What an optimal T2′ certificate looks like

Example 1: chlorosilane, in cc-pVDZ

Chlorosilane (ClH₃Si, SMILES Cl[SiH3]). Its nuclei are fixed at these points, in Å:
Cl 0 1.045 0
Si 0 −0.965 0
H3 0.693 −1.419 1.2
H4 −1.386 −1.419 0
H5 0.693 −1.419 −1.2
We keep 14 electrons in 41 localized RHF/cc-pVDZ orbitals, and freeze 20 core electrons. Filled in Hartree–Fock: 1 = sp(Cl), 2 = px(Cl), 3 = pz(Cl), 4 = σ(Cl–Si), 5 = σ(Si–H3), 6 = σ(Si–H4), 7 = σ(Si–H5). Empty: 8 = σ*(Cl–Si), 9 = σ*(Si–H3), 10 = σ*(Si–H4), 11 = σ*(Si–H5). Outer (empty, and beyond the valence shells): 12–20 = s, px, py, pz, dxy, dyz, dz², dxz, dx²−y² on Cl; 21–29 = s, px, py, pz, dxy, dyz, dz², dxz, dx²−y² on Si; 30–33 = s, px, py, pz on H3; 34–37 = s, px, py, pz on H4; 38–41 = s, px, py, pz on H5.

H is the Hamiltonian in these orbitals, defined by its integrals rounded to doubles, and E₀ is its lowest singlet energy, in this finite basis and not the continuum. Energies are in millihartree, measured from the Hartree–Fock energy, rounded to −750.21927 hartree. Hartree–Fock means the solution that our iterations reach, which need not be the lowest. Bounds are proved, rounding errors included, and other numbers are only computed. The bounds are rounded outwards, and the windows between them come from the printed numbers. A solve can stop short of its optimum, usually by under 0.1 millihartree, so two solves of the same program can differ slightly.

A lower bound L comes from a semidefinite program that writes H − L as a sum of squares, plus terms that vanish at this electron number and spin. The P, Q and G conditions supply the squares O†O in which O is a sum of terms a_p a_q (P), of terms a†_p a†_q (Q), or of terms a†_p a_q and a constant (G). The T2′ condition supplies (C + u)†(C + u) + (C + v)(C + v)†, whose three-body parts cancel. Here C is a sum of cubic terms a†_p a_q a_r, and u and v are sums of single annihilators. We use the doublet part of T2′, in which C has spin ½ and is a sum of terms E_pq a_r, where E_pq = a†_p↑ a_q↑ + a†_p↓ a_q↓. The dual program minimizes the energy over one- and two-electron density matrices that give the vanishing terms a zero mean and no allowed square a negative one. No real state need have these relaxed density matrices. A square's mean is a quadratic form in its coefficients, so each condition says that this form's matrix has no negative eigenvalue. To write it, we normal-order the terms with respect to Hartree–Fock, and count distinct products of spin-orbital operators as orthonormal.

An upper bound comes from a trial state, for which we try two or more choices of orbitals and starting point, suggested by a rough solve with T2′, and keep the most promising. Apart from the bound, we compute the state's second-order perturbation correction, from a random sample of its terms if there are too many to sum. After the rough solve, each solve starts near the trial state's density matrices or from an earlier solution, so a relaxed value that hardly affects the lower bound can stay too close to the trial state's.

A selected-CI trial state of about 1.8 million determinants in localized orbitals gives E₀ ≤ −274.7, and second-order perturbation theory would lower its energy by 4.0. P, Q and G give E₀ ≥ −356.4, so the window between the bounds is 81.7 wide. Adding T2′ gives E₀ ≥ −282.2, a window of 7.5.

Where the energy is. The pair energy of two occupied orbitals is the mean of the terms of H that move an electron from each into the empty orbitals.
pair (a selection) | in the trial state | relaxed, with P, Q and G | relaxed, with T2′ too
1,1: sp(Cl), sp(Cl) | −12.9 | −21.9 | −13.3
1,3: sp(Cl), pz(Cl) | −15.3 | −20.2 | −15.9
2,3: px(Cl), pz(Cl) | −23.5 | −27.1 | −24.2
3,4: pz(Cl), σ(Cl–Si) | −16.7 | −21.3 | −17.4
4,4: σ(Cl–Si), σ(Cl–Si) | −13.7 | −22.3 | −14.2
6,6: σ(Si–H4), σ(Si–H4) | −27.6 | −32.5 | −28.2

Where the slack is. The certificate isn't unique, since a conserved quantity such as N̂ times an annihilator can be moved between C and u and v. We move all of those out of C, which makes its coefficients traceless. A block's weight is the sum of its squared coefficients, its rank counts its orthogonal squares that weigh over 1 millihartree, and its slack is the mean of its squares in the trial state. The slacks add up to the window, apart from rounding. A spin multiplet of squares counts once in the rank, and in full in the weight. With T2′, the ranks can depend on how many squares our solver starts with, and need not be what the optimum requires. With P, Q and G alone:
block | rank | weight | slack
singlet P | 577 | 43000 | 13.50
triplet P | 474 | 95000 | 12.52
singlet Q | 16 | 1800 | 6.44
triplet Q | 1 | 2.9 | 0.00
singlet G | 228 | 48000 | 35.54
triplet G | 139 | 26000 | 13.61
With T2′:
block | rank | weight | slack
singlet P | 155 | 14000 | 0.12
triplet P | 143 | 17000 | 0.02
singlet Q | 1 | 97 | 0.02
triplet Q | 0 | under 1 | 0.00
singlet G | 21 | 2700 | 0.84
triplet G | 13 | 140 | 0.00
T2′ | 45 | 70000 | 6.38

Dressed annihilators. The Hartree–Fock state is annihilated by a_s if s is empty and by a†_s if s is filled. So call a_s the leading term of s, in u if s is empty and in v if it is filled. Let Z be the Gram matrix of the T2′ squares' coefficients, shared equally between the two spins, and let W be its block on the leading terms. Column s of Z W⁻¹ defines a square τ_s with the coefficient 1 on the leading term of s and 0 on the other leading terms. With no repulsion, W could be f − μ on the empty orbitals and μ − f on the filled ones, for the Fock matrix f and a Fermi level μ. The table compares them, for the valence orbitals and one outer orbital of each type. It then gives, in thousandths, the trial state's mean of the leading term's square alone (n_s or 1 − n_s, for one spin), its mean of τ_s, and the mean of τ_s at the relaxed density matrices of P, Q and G, where a negative value is a violation. We start the solver with each W_ss near |f_ss − μ|. We stop it once the bound has settled, so a W_ss that hardly affects the bound can still be well off its optimal value.
orbital (a selection) | f_ss | W_ss | leading term alone | τ_s | τ_s, relaxed
1 sp(Cl) | −862 | 592 | 13.0 | 0.45 | −9.2
2 px(Cl) | −476 | 250 | 19.1 | 0.60 | −1.6
3 pz(Cl) | −476 | 250 | 19.2 | 0.59 | −1.6
4 σ(Cl–Si) | −808 | 540 | 17.0 | 0.60 | −13.3
5 σ(Si–H3) | −576 | 359 | 19.1 | 0.58 | −8.0
6 σ(Si–H4) | −576 | 359 | 19.2 | 0.55 | −8.0
7 σ(Si–H5) | −576 | 359 | 19.1 | 0.58 | −8.0
8 σ*(Cl–Si) | 243 | 96 | 11.6 | 0.65 | −4.3
9 σ*(Si–H3) | 405 | 245 | 11.0 | 0.39 | −4.4
10 σ*(Si–H4) | 404 | 245 | 11.0 | 0.38 | −4.4
11 σ*(Si–H5) | 405 | 245 | 11.0 | 0.39 | −4.4
12 outer s(Cl) | 1196 | 1006 | 2.5 | 0.08 | −0.8
13 outer px(Cl) | 819 | 655 | 4.5 | 0.10 | −0.5
16 outer dxy(Cl) | 1040 | 846 | 6.6 | 0.16 | −2.8
21 outer s(Si) | 544 | 438 | 1.0 | 0.09 | −0.2
22 outer px(Si) | 467 | 367 | 1.4 | 0.11 | −0.1
25 outer dxy(Si) | 804 | 635 | 3.3 | 0.19 | −2.2
30 outer s(H3) | 596 | 455 | 1.4 | 0.07 | 0.1
31 outer px(H3) | 1740 | 1473 | 1.2 | 0.03 | −0.1

Off the diagonal:
orbitals (a selection) | f_st | W_st
1,4 (occupied) | −261 | 222
5,7 (occupied) | −66 | 57
4,6 (occupied) | −59 | 50
2,6 (occupied) | 32 | −27
25,35 (empty) | −259 | −251
28,41 (empty) | 246 | 244
11,38 (empty) | 234 | 182
29,35 (empty) | −224 | −221

Double excitations. If the state has the amplitude t on the excitation i↑ j↓ → a↑ b↓, then to first order τ_a needs the term −t E_bj a_i and τ_i the term t E_jb a_a, in order to vanish on it. First-order perturbation theory with the diagonal of f gives t = −(ai|bj)/Δ, where Δ = f_aa + f_bb − f_ii − f_jj. The trial state's counterpart is ⟨a†_a↑ a†_b↓ a_j↓ a_i↑⟩.
i,j → a,b (a selection) | (ai|bj) | Δ | first-order t | trial state | coefficient in τ_a | in τ_i
1,1 → 12,12: sp(Cl), sp(Cl) → outer s(Cl), outer s(Cl) | 53 | 4116 | −0.013 | −0.016 | 0.016 | −0.014
1,1 → 18,18: sp(Cl), sp(Cl) → outer dz²(Cl), outer dz²(Cl) | 56 | 3778 | −0.015 | −0.016 | 0.017 | −0.018
1,1 → 20,20: sp(Cl), sp(Cl) → outer dx²−y²(Cl), outer dx²−y²(Cl) | 70 | 3954 | −0.018 | −0.022 | 0.022 | −0.022
1,3 → 12,15: sp(Cl), pz(Cl) → outer s(Cl), outer pz(Cl) | 52 | 3353 | −0.016 | −0.017 | 0.018 | −0.014
2,2 → 13,13: px(Cl), px(Cl) → outer px(Cl), outer px(Cl) | 73 | 2590 | −0.028 | −0.032 | 0.034 | −0.022
2,2 → 18,20: px(Cl), px(Cl) → outer dz²(Cl), outer dx²−y²(Cl) | −43 | 3094 | 0.014 | 0.017 | −0.018 | 0.014
2,2 → 20,20: px(Cl), px(Cl) → outer dx²−y²(Cl), outer dx²−y²(Cl) | 84 | 3182 | −0.026 | −0.033 | 0.034 | −0.028
2,3 → 16,17: px(Cl), pz(Cl) → outer dxy(Cl), outer dyz(Cl) | 59 | 3032 | −0.019 | −0.022 | 0.024 | −0.019
3,2 → 18,19: pz(Cl), px(Cl) → outer dz²(Cl), outer dxz(Cl) | 62 | 2963 | −0.021 | −0.022 | 0.024 | −0.019
3,2 → 19,20: pz(Cl), px(Cl) → outer dxz(Cl), outer dx²−y²(Cl) | 60 | 3051 | −0.020 | −0.022 | 0.024 | −0.019
3,3 → 17,17: pz(Cl), pz(Cl) → outer dyz(Cl), outer dyz(Cl) | 85 | 3032 | −0.028 | −0.033 | 0.035 | −0.028
3,3 → 18,18: pz(Cl), pz(Cl) → outer dz²(Cl), outer dz²(Cl) | 110 | 3006 | −0.037 | −0.043 | 0.045 | −0.036
3,3 → 19,19: pz(Cl), pz(Cl) → outer dxz(Cl), outer dxz(Cl) | 87 | 2920 | −0.030 | −0.033 | 0.035 | −0.028
4,3 → 8,15: σ(Cl–Si), pz(Cl) → σ*(Cl–Si), outer pz(Cl) | −40 | 2346 | 0.017 | 0.017 | −0.019 | 0.017
4,4 → 8,8: σ(Cl–Si), σ(Cl–Si) → σ*(Cl–Si), σ*(Cl–Si) | 70 | 2102 | −0.033 | −0.041 | 0.044 | −0.041
4,4 → 17,17: σ(Cl–Si), σ(Cl–Si) → outer dyz(Cl), outer dyz(Cl) | 63 | 3696 | −0.017 | −0.019 | 0.022 | −0.019
4,4 → 20,20: σ(Cl–Si), σ(Cl–Si) → outer dx²−y²(Cl), outer dx²−y²(Cl) | 59 | 3846 | −0.015 | −0.018 | 0.020 | −0.017
5,5 → 33,33: σ(Si–H3), σ(Si–H3) → outer pz(H3), outer pz(H3) | 94 | 4968 | −0.019 | −0.024 | 0.028 | −0.014
6,6 → 10,10: σ(Si–H4), σ(Si–H4) → σ*(Si–H4), σ*(Si–H4) | 112 | 1960 | −0.057 | −0.075 | 0.073 | −0.069
6,6 → 34,34: σ(Si–H4), σ(Si–H4) → outer s(H4), outer s(H4) | 47 | 2344 | −0.020 | −0.024 | 0.028 | −0.020
6,6 → 36,36: σ(Si–H4), σ(Si–H4) → outer py(H4), outer py(H4) | 97 | 4528 | −0.021 | −0.026 | 0.030 | −0.016
6,6 → 37,37: σ(Si–H4), σ(Si–H4) → outer pz(H4), outer pz(H4) | 97 | 4464 | −0.022 | −0.026 | 0.030 | −0.016
7,7 → 39,39: σ(Si–H5), σ(Si–H5) → outer px(H5), outer px(H5) | 96 | 4632 | −0.021 | −0.025 | 0.030 | −0.015

Other terms. These are the largest coefficients of E_pq a_r in some of the τ_s. Before each we give the integral (sr|pq), to which its product with a†_s contributes.

τ_1, led by sp(Cl):
p,q,r | (sr|pq) | coefficient
14,14,1: outer py(Cl), outer py(Cl), sp(Cl) | 441 | −0.08
1,1,1: sp(Cl), sp(Cl), sp(Cl) | 632 | −0.07
12,14,1: outer s(Cl), outer py(Cl), sp(Cl) | 70 | −0.07
20,20,1: outer dx²−y²(Cl), outer dx²−y²(Cl), sp(Cl) | 561 | −0.07
16,16,1: outer dxy(Cl), outer dxy(Cl), sp(Cl) | 556 | −0.06
17,17,1: outer dyz(Cl), outer dyz(Cl), sp(Cl) | 556 | −0.06
1,1,8: sp(Cl), sp(Cl), σ*(Cl–Si) | −37 | 0.06
14,14,8: outer py(Cl), outer py(Cl), σ*(Cl–Si) | −25 | 0.06

τ_3, led by pz(Cl):
p,q,r | (sr|pq) | coefficient
15,15,3: outer pz(Cl), outer pz(Cl), pz(Cl) | 430 | −0.12
18,18,3: outer dz²(Cl), outer dz²(Cl), pz(Cl) | 539 | −0.11
19,19,3: outer dxz(Cl), outer dxz(Cl), pz(Cl) | 524 | −0.10
17,17,3: outer dyz(Cl), outer dyz(Cl), pz(Cl) | 524 | −0.09
3,3,3: pz(Cl), pz(Cl), pz(Cl) | 514 | −0.08
1,1,3: sp(Cl), sp(Cl), pz(Cl) | 499 | −0.08
12,12,3: outer s(Cl), outer s(Cl), pz(Cl) | 422 | −0.07
15,18,18: outer pz(Cl), outer dz²(Cl), outer dz²(Cl) | −37 | 0.06

τ_10, led by σ*(Si–H4):
p,q,r | (sr|pq) | coefficient
37,37,6: outer pz(H4), outer pz(H4), σ(Si–H4) | −154 | −0.13
36,36,6: outer py(H4), outer py(H4), σ(Si–H4) | −154 | −0.13
35,35,10: outer px(H4), outer px(H4), σ*(Si–H4) | 523 | 0.13
35,35,6: outer px(H4), outer px(H4), σ(Si–H4) | −149 | −0.12
37,37,10: outer pz(H4), outer pz(H4), σ*(Si–H4) | 508 | 0.09
36,36,10: outer py(H4), outer py(H4), σ*(Si–H4) | 510 | 0.09
37,6,37: outer pz(H4), σ(Si–H4), outer pz(H4) | −65 | −0.08
34,34,6: outer s(H4), outer s(H4), σ(Si–H4) | −94 | −0.08

τ_19, led by outer dxz(Cl):
p,q,r | (sr|pq) | coefficient
1,2,3: sp(Cl), px(Cl), pz(Cl) | 72 | 0.05
1,3,2: sp(Cl), pz(Cl), px(Cl) | 72 | 0.05
3,1,2: pz(Cl), sp(Cl), px(Cl) | 72 | 0.04
2,1,3: px(Cl), sp(Cl), pz(Cl) | 72 | 0.04
13,12,3: outer px(Cl), outer s(Cl), pz(Cl) | 54 | 0.04
15,12,2: outer pz(Cl), outer s(Cl), px(Cl) | 54 | 0.04
19,3,3: outer dxz(Cl), pz(Cl), pz(Cl) | 87 | 0.04
19,2,2: outer dxz(Cl), px(Cl), px(Cl) | 87 | 0.04

How the squares rebuild H. The term a†_s↑ a†_p↓ a_q↓ a_r↑ has the coefficient (sr|pq) in H. The T2′ squares supply it through products of a cubic term with a single operator from u or v, which can carry any of the four indices, and through products of two cubic terms. Up to rounding, the parts in each row add up to the integral.
integral (a selection) | value | single s | single r | single p | single q | two cubic terms | P | Q and G
(1,2|1,2) | 86 | 30 | 4 | 30 | 4 | −3 | 1 | 20
(1,2|3,19) | 72 | 20 | 2 | 8 | 35 | 2 | 0 | 5
(1,2|12,13) | 63 | 29 | 12 | 3 | 6 | 10 | 0 | 2
(1,3|18,3) | 83 | 3 | 12 | 47 | 9 | 2 | 0 | 9
(3,18|3,18) | 110 | 9 | 36 | 9 | 36 | 1 | 4 | 14
(6,10|6,10) | 112 | 24 | 23 | 24 | 23 | 5 | 10 | 3
(6,36|10,36) | −63 | −10 | −28 | 0 | −29 | 2 | 1 | 0
(6,37|10,37) | −65 | −11 | −29 | 0 | −29 | 2 | 1 | 0
(10,35|10,35) | 67 | 1 | 28 | 1 | 28 | −1 | 10 | −1

Example 2: chlorosilane with its Si–H3, Si–H4 and Si–H5 bonds stretched to 1.65 Å, in cc-pVDZ

The definitions and methods carry over from above, with every symbol now referring to this example.

Chlorosilane (ClH₃Si, SMILES Cl[SiH3]), with its Si–H3, Si–H4 and Si–H5 bonds stretched from 1.46 to 1.65 Å. Its nuclei are fixed at these points, in Å:
Cl 0 1.05 0
Si 0 −0.96 0
H3 0.784 −1.474 1.358
H4 −1.568 −1.474 0
H5 0.784 −1.474 −1.358
We keep 14 electrons in 41 localized RHF/cc-pVDZ orbitals, and freeze 20 core electrons. Filled in Hartree–Fock: 1 = sp(Cl), 2 = px(Cl), 3 = pz(Cl), 4 = σ(Cl–Si), 5 = σ(Si–H3), 6 = σ(Si–H4), 7 = σ(Si–H5). Empty: 8 = σ*(Cl–Si), 9 = σ*(Si–H3), 10 = σ*(Si–H4), 11 = σ*(Si–H5). Outer (empty, and beyond the valence shells): 12–20 = s, px, py, pz, dxy, dyz, dz², dxz, dx²−y² on Cl; 21–29 = s, px, py, pz, dxy, dyz, dz², dxz, dx²−y² on Si; 30–33 = s, px, py, pz on H3; 34–37 = s, px, py, pz on H4; 38–41 = s, px, py, pz on H5.

Energies are in millihartree, measured from the Hartree–Fock energy, rounded to −750.19399 hartree.

A selected-CI trial state of about 1 million determinants in localized orbitals gives E₀ ≤ −277.5, and second-order perturbation theory would lower its energy by 5.5. P, Q and G give E₀ ≥ −364.0, so the window between the bounds is 86.5 wide. Adding T2′ gives E₀ ≥ −286.9, a window of 9.4.

Where the energy is.
pair (a selection) | in the trial state | relaxed, with P, Q and G | relaxed, with T2′ too
1,1: sp(Cl), sp(Cl) | −12.8 | −22.0 | −13.3
1,3: sp(Cl), pz(Cl) | −15.1 | −20.4 | −15.9
2,3: px(Cl), pz(Cl) | −23.4 | −27.2 | −24.2
2,4: px(Cl), σ(Cl–Si) | −16.6 | −21.6 | −17.4
4,4: σ(Cl–Si), σ(Cl–Si) | −13.6 | −22.4 | −14.2
5,5: σ(Si–H3), σ(Si–H3) | −28.1 | −33.5 | −29.0

Where the slack is. With P, Q and G alone:
block | rank | weight | slack
singlet P | 577 | 43000 | 14.37
triplet P | 473 | 94000 | 12.42
singlet Q | 16 | 1700 | 6.78
triplet Q | 1 | 4.3 | 0.00
singlet G | 233 | 46000 | 38.78
triplet G | 140 | 24000 | 14.04
With T2′:
block | rank | weight | slack
singlet P | 156 | 16000 | 0.17
triplet P | 142 | 19000 | 0.03
singlet Q | 1 | 100 | 0.03
triplet Q | 0 | under 1 | 0.00
singlet G | 22 | 2700 | 1.04
triplet G | 12 | 140 | 0.00
T2′ | 45 | 68000 | 8.09

Dressed annihilators.
orbital (a selection) | f_ss | W_ss | leading term alone | τ_s | τ_s, relaxed
1 sp(Cl) | −874 | 575 | 12.9 | 0.58 | −9.8
2 px(Cl) | −484 | 231 | 19.1 | 0.79 | −2.5
3 pz(Cl) | −484 | 231 | 19.1 | 0.78 | −2.5
4 σ(Cl–Si) | −816 | 522 | 17.0 | 0.78 | −14.2
5 σ(Si–H3) | −539 | 307 | 22.9 | 0.82 | −9.4
6 σ(Si–H4) | −540 | 307 | 23.0 | 0.79 | −9.4
7 σ(Si–H5) | −539 | 307 | 22.9 | 0.82 | −9.4
8 σ*(Cl–Si) | 238 | 116 | 11.3 | 0.79 | −4.9
9 σ*(Si–H3) | 308 | 183 | 15.7 | 0.63 | −6.0
10 σ*(Si–H4) | 308 | 183 | 15.7 | 0.61 | −6.0
11 σ*(Si–H5) | 308 | 183 | 15.7 | 0.63 | −6.0
12 outer s(Cl) | 1185 | 1019 | 2.4 | 0.11 | −0.8
13 outer px(Cl) | 812 | 671 | 4.5 | 0.14 | −0.5
16 outer dxy(Cl) | 1026 | 858 | 6.6 | 0.20 | −2.8
21 outer s(Si) | 546 | 456 | 1.0 | 0.12 | −0.3
22 outer px(Si) | 467 | 387 | 1.4 | 0.15 | −0.2
25 outer dxy(Si) | 725 | 581 | 3.3 | 0.26 | −2.4
30 outer s(H3) | 616 | 481 | 1.4 | 0.09 | 0.1
31 outer px(H3) | 1676 | 1417 | 1.0 | 0.04 | −0.1

Off the diagonal:
orbitals (a selection) | f_st | W_st
1,4 (occupied) | −260 | 221
6,7 (occupied) | −62 | 52
4,6 (occupied) | −59 | 50
2,6 (occupied) | 32 | −27
28,33 (empty) | 228 | 222
25,35 (empty) | −226 | −213
10,34 (empty) | 212 | 156
16,25 (empty) | 207 | 186

Double excitations.
i,j → a,b (a selection) | (ai|bj) | Δ | first-order t | trial state | coefficient in τ_a | in τ_i
1,1 → 16,16: sp(Cl), sp(Cl) → outer dxy(Cl), outer dxy(Cl) | 69 | 3800 | −0.018 | −0.022 | 0.023 | −0.021
1,1 → 20,20: sp(Cl), sp(Cl) → outer dx²−y²(Cl), outer dx²−y²(Cl) | 70 | 3958 | −0.018 | −0.022 | 0.022 | −0.021
2,2 → 13,13: px(Cl), px(Cl) → outer px(Cl), outer px(Cl) | 73 | 2592 | −0.028 | −0.032 | 0.034 | −0.021
2,2 → 20,20: px(Cl), px(Cl) → outer dx²−y²(Cl), outer dx²−y²(Cl) | 84 | 3178 | −0.026 | −0.032 | 0.034 | −0.027
3,2 → 19,20: pz(Cl), px(Cl) → outer dxz(Cl), outer dx²−y²(Cl) | 60 | 3048 | −0.020 | −0.022 | 0.024 | −0.018
3,3 → 18,18: pz(Cl), pz(Cl) → outer dz²(Cl), outer dz²(Cl) | 110 | 3004 | −0.037 | −0.042 | 0.045 | −0.035
3,3 → 19,19: pz(Cl), pz(Cl) → outer dxz(Cl), outer dxz(Cl) | 87 | 2918 | −0.030 | −0.033 | 0.035 | −0.028
4,4 → 8,8: σ(Cl–Si), σ(Cl–Si) → σ*(Cl–Si), σ*(Cl–Si) | 71 | 2108 | −0.034 | −0.041 | 0.043 | −0.041
4,4 → 16,16: σ(Cl–Si), σ(Cl–Si) → outer dxy(Cl), outer dxy(Cl) | 62 | 3684 | −0.017 | −0.019 | 0.021 | −0.019
4,4 → 20,20: σ(Cl–Si), σ(Cl–Si) → outer dx²−y²(Cl), outer dx²−y²(Cl) | 59 | 3842 | −0.015 | −0.017 | 0.020 | −0.017
5,5 → 9,9: σ(Si–H3), σ(Si–H3) → σ*(Si–H3), σ*(Si–H3) | 115 | 1694 | −0.068 | −0.097 | 0.093 | −0.088
5,5 → 31,31: σ(Si–H3), σ(Si–H3) → outer px(H3), outer px(H3) | 88 | 4430 | −0.020 | −0.023 | 0.027 | −0.013
6,6 → 34,34: σ(Si–H4), σ(Si–H4) → outer s(H4), outer s(H4) | 48 | 2312 | −0.021 | −0.023 | 0.028 | −0.019
6,6 → 35,35: σ(Si–H4), σ(Si–H4) → outer px(H4), outer px(H4) | 86 | 4882 | −0.018 | −0.021 | 0.026 | −0.012
6,6 → 37,37: σ(Si–H4), σ(Si–H4) → outer pz(H4), outer pz(H4) | 88 | 4282 | −0.021 | −0.023 | 0.028 | −0.014
7,7 → 40,40: σ(Si–H5), σ(Si–H5) → outer py(H5), outer py(H5) | 88 | 4348 | −0.020 | −0.023 | 0.028 | −0.013
7,7 → 41,41: σ(Si–H5), σ(Si–H5) → outer pz(H5), outer pz(H5) | 87 | 4730 | −0.018 | −0.022 | 0.027 | −0.013

Other terms.

τ_1, led by sp(Cl):
p,q,r | (sr|pq) | coefficient
14,14,1: outer py(Cl), outer py(Cl), sp(Cl) | 440 | −0.09
12,14,1: outer s(Cl), outer py(Cl), sp(Cl) | 70 | −0.08
1,1,1: sp(Cl), sp(Cl), sp(Cl) | 632 | −0.07
20,20,1: outer dx²−y²(Cl), outer dx²−y²(Cl), sp(Cl) | 561 | −0.07
16,16,1: outer dxy(Cl), outer dxy(Cl), sp(Cl) | 556 | −0.07
17,17,1: outer dyz(Cl), outer dyz(Cl), sp(Cl) | 556 | −0.07
1,1,8: sp(Cl), sp(Cl), σ*(Cl–Si) | −35 | 0.06
18,18,1: outer dz²(Cl), outer dz²(Cl), sp(Cl) | 548 | −0.06

τ_3, led by pz(Cl):
p,q,r | (sr|pq) | coefficient
15,15,3: outer pz(Cl), outer pz(Cl), pz(Cl) | 430 | −0.13
18,18,3: outer dz²(Cl), outer dz²(Cl), pz(Cl) | 538 | −0.12
19,19,3: outer dxz(Cl), outer dxz(Cl), pz(Cl) | 523 | −0.11
17,17,3: outer dyz(Cl), outer dyz(Cl), pz(Cl) | 524 | −0.10
3,3,3: pz(Cl), pz(Cl), pz(Cl) | 513 | −0.09
1,1,3: sp(Cl), sp(Cl), pz(Cl) | 499 | −0.08
12,12,3: outer s(Cl), outer s(Cl), pz(Cl) | 421 | −0.08
13,13,3: outer px(Cl), outer px(Cl), pz(Cl) | 391 | −0.07

τ_11, led by σ*(Si–H5):
p,q,r | (sr|pq) | coefficient
39,39,7: outer px(H5), outer px(H5), σ(Si–H5) | −158 | −0.16
40,40,7: outer py(H5), outer py(H5), σ(Si–H5) | −159 | −0.16
41,41,7: outer pz(H5), outer pz(H5), σ(Si–H5) | −153 | −0.16
41,41,11: outer pz(H5), outer pz(H5), σ*(Si–H5) | 512 | 0.15
39,39,11: outer px(H5), outer px(H5), σ*(Si–H5) | 505 | 0.13
40,40,11: outer py(H5), outer py(H5), σ*(Si–H5) | 503 | 0.11
38,38,7: outer s(H5), outer s(H5), σ(Si–H5) | −103 | −0.10
39,7,39: outer px(H5), σ(Si–H5), outer px(H5) | −63 | −0.10

How the squares rebuild H.
integral (a selection) | value | single s | single r | single p | single q | two cubic terms | P | Q and G
(1,3|1,3) | 87 | 30 | 4 | 30 | 4 | −4 | 1 | 22
(1,3|2,19) | 72 | 20 | 2 | 7 | 36 | 2 | 0 | 5
(1,3|8,17) | −31 | −14 | −2 | 1 | −9 | −5 | 0 | −1
(1,3|18,3) | 83 | 3 | 12 | 48 | 8 | 3 | 0 | 9
(2,4|2,4) | 49 | 7 | 11 | 7 | 11 | −1 | 1 | 14
(3,18|3,18) | 110 | 9 | 37 | 9 | 37 | 1 | 4 | 14
(5,9|5,9) | 115 | 26 | 21 | 26 | 21 | 7 | 10 | 3
(5,32|9,32) | −65 | −8 | −29 | 0 | −30 | 1 | 1 | 0
(6,37|10,37) | −66 | −9 | −30 | 0 | −30 | 1 | 2 | 0
(9,33|9,33) | 66 | 1 | 27 | 1 | 27 | −1 | 11 | −1
(10,35|10,35) | 68 | 1 | 28 | 1 | 28 | −1 | 12 | −1